Temple and Lehmann bounds for the Debye-screened Cornell potential for bottom–charm mesons in the s wave

In the continuum in three dimensions, H = −0.4∇² + V(r), in GeV and GeV⁻¹, for a reduced mass of 1.25, with V(r) = −0.5e^(−0.1r)/r + 2(1 − e^(−0.1r)). Bound the lowest level E with ℓ = 0, using N-term polynomials in r times r e^(−r) or in r² times r e^(−0.3r²) as reduced radial functions. Errors are relative to the binding energy below V(∞) = 2.

Bounds are rounded outwards (lower ones down, upper ones up), and Temple's parameter ρ is rounded down. Errors and the gap come from the printed numbers.

Temple's bound, E ≥ ⟨H⟩ − σ²/(ρ − ⟨H⟩) with σ² = ⟨H²⟩ − ⟨H⟩², follows from (H − E)(H − ρ) ≥ 0. It needs a ρ above ⟨H⟩ and no higher than the rest of this sector's spectrum. Interval arithmetic shows V ≥ 0.8327 − 1.368/r. That Coulomb potential, a constant plus 0.4[−b/r] with b = 3.42, adds 0.4[−b²/(2n + 2)²] to that constant for n nodes. It therefore has its second level at 0.8327 + 0.4[−(3.42/4)²] ≈ 0.5403, so take ρ = 0.54. For reference, node counting gives 0.20879186 < E < 0.20879187. The tables give the N-term Ritz upper bound, that state's variance and Temple bound, and Lehmann's lower bound. Brackets give errors from the middle of the node count's interval.

For u = r e^(−r), Hu/u = 0.8/r + 1.6 − 0.5e^(−0.1r)/r − 2e^(−0.1r). ⟨1/r⟩ = 1, ⟨e^(−0.1r)/r⟩ = 400/441 ≈ 0.907029 and ⟨e^(−0.1r)⟩ = 8000/9261 ≈ 0.863838, so ⟨H⟩ ≈ 0.218810. The square is 0.64/r² + 2.56/r + 2.56 − 0.8e^(−0.1r)/r² − 4.8e^(−0.1r)/r − 6.4e^(−0.1r) + 0.25e^(−0.2r)/r² + 2e^(−0.2r)/r + 4e^(−0.2r), so ⟨H²⟩ ≈ 1.28000 + 2.56000 + 2.56000 − 1.52381 − 4.35374 − 5.52856 + 0.45455 + 1.65289 + 3.00526 ≈ 0.10659 and σ² ≈ 0.05871. Temple subtracts 0.05871/0.3212 ≈ 0.1828.
With u normalized and ru added, the matrices of 1, H and H² are S ≈ [[1, 1.5], [1.5, 3]], H ≈ [[0.21881, 0.299974], [0.299974, 1.08182]] and G ≈ [[0.106586, −0.0944659], [−0.0944659, 0.959557]]. From the unrounded entries, Ritz's equation is λ² − 1.11777λ + 0.195637 ≈ 0. Lehmann's bound, the best Temple bound in the span, is the root below ρ of det(G − ρH − λ(H − ρS)), here λ² − 4.30783λ + 0.803407 ≈ 0.
N | Ritz | its σ² | its Temple bound | Lehmann
1 | 0.219 (0.57%) | 0.0587 | 0.03 (10%) | 0.03 (10%)
2 | 0.2173 (0.47%) | 0.0356 | 0.10 (6.1%) | 0.195 (0.77%)
3 | 0.20936 (0.032%) | 0.000917 | 0.2065 (0.13%) | 0.20780 (0.055%)
4 | 0.208846 (0.0030%) | 0.000951 | 0.2059 (0.16%) | 0.20820 (0.033%)
6 | 0.2087959 (0.00023%) | 0.0000249 | 0.208720 (0.0040%) | 0.208775 (0.00094%)
8 | 0.20879199 (7.0×10⁻⁶%) | 3.51×10⁻⁶ | 0.208781 (0.00061%) | 0.2087903 (0.000087%)
At N = 8 (70 ms), the Ritz state's innermost 1% of probability carries 86% of σ², and its outermost 1% carries 2%. The node count's ρ = 0.715 would take Lehmann's bound to 0.20879099 (0.000049%).

For u = r e^(−0.3r²), Hu/u = 2.72 − 0.144r² − 0.5e^(−0.1r)/r − 2e^(−0.1r). ⟨r²⟩ = 5/2 = 2.5, ⟨e^(−0.1r)/r⟩ ≈ 0.7809251 and ⟨e^(−0.1r)⟩ ≈ 0.8660590, so ⟨H⟩ ≈ 0.237419. The square is 7.3984 − 0.78336r² + 0.020736r⁴ − 2.72e^(−0.1r)/r − 10.88e^(−0.1r) + 0.144r e^(−0.1r) + 0.576r²e^(−0.1r) + 0.25e^(−0.2r)/r² + 2e^(−0.2r)/r + 4e^(−0.2r), so ⟨H²⟩ ≈ 7.398400 − 1.958400 + 0.216000 − 2.124116 − 9.422722 + 0.177029 + 1.188115 + 0.260851 + 1.400276 + 3.011256 ≈ 0.14669 and σ² ≈ 0.09032. Temple subtracts 0.09032/0.3026 ≈ 0.2985.
Adding r²u gives S ≈ [[1, 2.5], [2.5, 10.4167]], H ≈ [[0.237419, 0.559915], [0.559915, 5.0855]] and G ≈ [[0.146689, 0.209939], [0.209939, 4.27228]]. From the unrounded entries, Ritz's equation is λ² − 1.14217λ + 0.214534 ≈ 0. Lehmann's is λ² − 1.34010λ − 0.0426617 ≈ 0.
N | Ritz | its σ² | its Temple bound | Lehmann
1 | 0.238 (1.6%) | 0.0903 | −0.07 (16%) | −0.07 (16%)
2 | 0.238 (1.6%) | 0.0872 | −0.06 (15%) | −0.04 (14%)
3 | 0.2182 (0.53%) | 0.0712 | −0.01 (12%) | 0.05 (8.9%)
4 | 0.2174 (0.48%) | 0.0713 | −0.01 (12%) | 0.05 (8.9%)
6 | 0.2135 (0.26%) | 0.0645 | 0.01 (11%) | 0.07 (7.7%)
8 | 0.2119 (0.17%) | 0.0598 | 0.02 (11%) | 0.08 (7.2%)
At N = 8 (1.4 s), the Ritz state's innermost 1% of probability carries 83% of σ², and its outermost 1% carries 1%.

With ρ = 0.54, the tables give at best 0.2087903 ≤ E ≤ 0.20879199, a gap of 0.000094%.